Ground-state bootstrap of two coupled Kerr oscillators with three-photon driving

Bosonic modes a and b have, with no cut-off on the number of quanta,
  H = a†²a² + 2a†a + 0.25(a†³ + a³) + b†²b² + 2b†b + 0.25(b†³ + b³) + 0.25(a†b† + ab).
Bound its lowest eigenvalue E₀ on both sides.

Bounds, including derived ones, are rounded outwards (lower ones down, upper ones up). Widths and growth factors come from the printed numbers.

H conserves a†a − b†b modulo 3. Means are taken in a ground state, averaged over all phase rotations that fix H, (a, b) → (b, a) and complex conjugation, so they are real. The equations of motion are
  [a, H] = 2a†a² + 0.75a†² + 2a + 0.25b†
  [b, H] = 2b†b² + 0.75b†² + 0.25a† + 2b
Stationarity, ⟨[O, H]⟩ = 0, gives
  O = ab: 2⟨a†a²b⟩ + 2⟨b†ab²⟩ + 0.75⟨b†a²⟩ + 0.75⟨b†²a⟩ + 0.25⟨a†a⟩ + 4⟨ab⟩ + 0.25⟨b†b⟩ + 0.25 = 0
  O = a³: 6⟨a†a⁴⟩ + 2.25⟨a†²a²⟩ + 12⟨a³⟩ + 0.75⟨b†a²⟩ + 4.5⟨a†a⟩ + 1.5 = 0
  O = b³: 6⟨b†b⁴⟩ + 2.25⟨b†²b²⟩ + 0.75⟨b†²a⟩ + 12⟨b³⟩ + 4.5⟨b†b⟩ + 1.5 = 0
No operator lowers the ground energy, so ⟨O†[H, O]⟩ ≥ 0:
  O = a: −2⟨a†²a²⟩ − 0.75⟨a³⟩ − 2⟨a†a⟩ − 0.25⟨ab⟩ ≥ 0
  O = a†: 2⟨a†²a²⟩ + 0.75⟨a³⟩ + 6⟨a†a⟩ + 0.25⟨ab⟩ + 2 ≥ 0
  O = a†a: −2.25⟨a³⟩ − 0.25⟨ab⟩ ≥ 0
  O = a†b: 2⟨a†²b†a²b⟩ − 2⟨a†b†²ab²⟩ + 0.75⟨b†a³b⟩ − 0.75⟨a†ab³⟩ − 0.25⟨a†a²b⟩ + 4⟨a†b†ab⟩ + 0.25⟨b†ab²⟩ − 2⟨b†²b²⟩ − 0.75⟨b³⟩ − 0.5⟨ab⟩ ≥ 0

For a short certificate, H equals −0.080664 + Σ v†Gv, where the positive pivots of G's Gaussian elimination show that it is a sum of squares:
  v = (a², b†², b, a†), G = [0.992209, 0, −0.007934, 0.1276; 0, 0.007791, 0.1224, 0.0079; −0.007934, 0.1224, 1.944086, 0.125; 0.1276, 0.0079, 0.125, 0.02475], pivots ≈ 0.99, 0.0078, 0.021, 1.6×10⁻⁴
    v†Gv = 0.992209a†²a² + 0.007791b†²b² + 0.1276(a†³ + a³) − 0.007934(a†²b + b†a²) + 0.0079(a†b² + b†²a) + 0.1224(b†³ + b³) + 0.02475a†a + 0.125(a†b† + ab) + 1.97525b†b + 0.040332
  v = (b², a†², a, b†), G = [0.992209, 0, −0.0079, 0.1276; 0, 0.007791, 0.1224, 0.007934; −0.0079, 0.1224, 1.944086, 0.125; 0.1276, 0.007934, 0.125, 0.02475], pivots ≈ 0.99, 0.0078, 0.021, 1.7×10⁻⁴
    v†Gv = 0.007791a†²a² + 0.992209b†²b² + 0.1224(a†³ + a³) + 0.007934(a†²b + b†a²) − 0.0079(a†b² + b†²a) + 0.1276(b†³ + b³) + 1.97525a†a + 0.125(a†b† + ab) + 0.02475b†b + 0.040332
So E₀ ≥ −0.080664.

By themselves, squares O†O with O above degree 2 add nothing, since their leading terms can't cancel. They count in the rows that impose both ⟨O†O⟩ ≥ 0 and ⟨O†[H, O]⟩ ≥ 0. The table has the least and greatest ⟨H⟩ that the constraints allow, for all O up to a degree, from exactly checked semidefinite duals. The width between them is relative to 0.0796, the best upper bound's gain over the best coherent state, whose energy is about 0.

constraints | free moments | lower | upper | width | seconds
squares only | 8 | −0.07993 | none | — | 0.03
both, degree 2 | 12 | −0.07993 | −0.0520 | 0.35 | 0.08
both, degree 3 | 29 | −0.079612 | −0.0775 | 0.027 | 0.2
both, degree 4 | 52 | −0.0795670424 | −0.0795670400 | 3.0×10⁻⁸ | 0.7

A trial state with 30 oscillator states a mode gives E₀ ≤ −0.0795670414. With constraints left out at degree 3, each bound's distance from the opposite end of the best interval, [−0.0795670424, −0.0795670414], grows by the factor in brackets:

restriction | lower | upper
O above degree 2 only annihilates | −0.07990 (×7.4) | −0.0760 (×1.7)
O above degree 2 has at most one creation operator | −0.07980 (×5.2) | −0.0762 (×1.6)
no O above degree 2 mixes modes | −0.07974 (×3.8) | −0.0763 (×1.6)
⟨O†[H, O]⟩ ≥ 0 only to degree 2, stationarity kept | −0.07971 (×3.2) | −0.0762 (×1.6)
⟨O†O⟩ only to degree 2 | −0.07993 (×8.1) | −0.0558 (×11)

With ⟨H⟩ at most the trial state's energy, the constraints bound other means, beside uncertified values.

mean of | certified at degree 3 | an optimum with squares only
a†a | [0.01230, 0.01238] | 0.012
a†²a² | [0.01663, 0.01673] | 0.017
a†b† + ab | [−0.13045, −0.13034] | −0.13
a†b†ab | [0.004383, 0.004457] | 0.029

The vacuum gives E₀ ≤ 0. On the Fock states |0, 0⟩, |0, 3⟩, |1, 1⟩, |3, 0⟩,
  H = [0, 0.25√6, 0.25, 0.25√6; 0.25√6, 12, 0, 0; 0.25, 0, 4, 0; 0.25√6, 0, 0, 12],
and the vector (1, −0.05, −0.06, −0.05) gives E₀ ≤ −0.0774. The covariance of a†a and b†b is positive, in [0.004229, 0.004306].